Pairing the squares of a quadratic Hamiltonian

A particle in the plane has coordinates x, y and momenta p, q, with [x, p] = [y, q] = i. Find the lowest energy E₀ of H = (p − 6y)² + (x + q)² + x² + (2y − x)².

E₀ is rounded down, and the product state's energy is rounded up. Percentages come from the rounded numbers as printed.

Number the squared operators in order, with [Lⱼ, Lₖ] = icⱼₖ. Then Lⱼ² + Lₖ² ≥ |cⱼₖ|, the difference being (Lⱼ ± iLₖ)†(Lⱼ ± iLₖ). The pairings give
  c₁₂ = −1 − 6 = −7 and c₃₄ = 0: H ≥ 7
  c₁₃ = −1 and c₄₂ = 2: H ≥ 3
  c₁₄ = 1 and c₂₃ = 0: H ≥ 1

Rotating L₂, L₃ and L₄ keeps H, and turns the first pairing's bound into n·(e ± b) for any unit vector n, where e and b are the two columns above. A rotation of all four makes two pairs that commute with each other, so the best n is sharp. Here e + b = (−7, 1, 1) and e − b = (−7, −3, 1), with squared lengths 51 and 59. So E₀ = √59 > 7.681.

With symmetrized products, H = 3x² − 4xy + 2xq + 40y² − 12yp + p² + q². The best centred product state has √(3·1) + √(40·1) = 2√10 + √3 < 8.057, which is 4.9% too high, while the best plain pairing, 7, is 8.9% too low.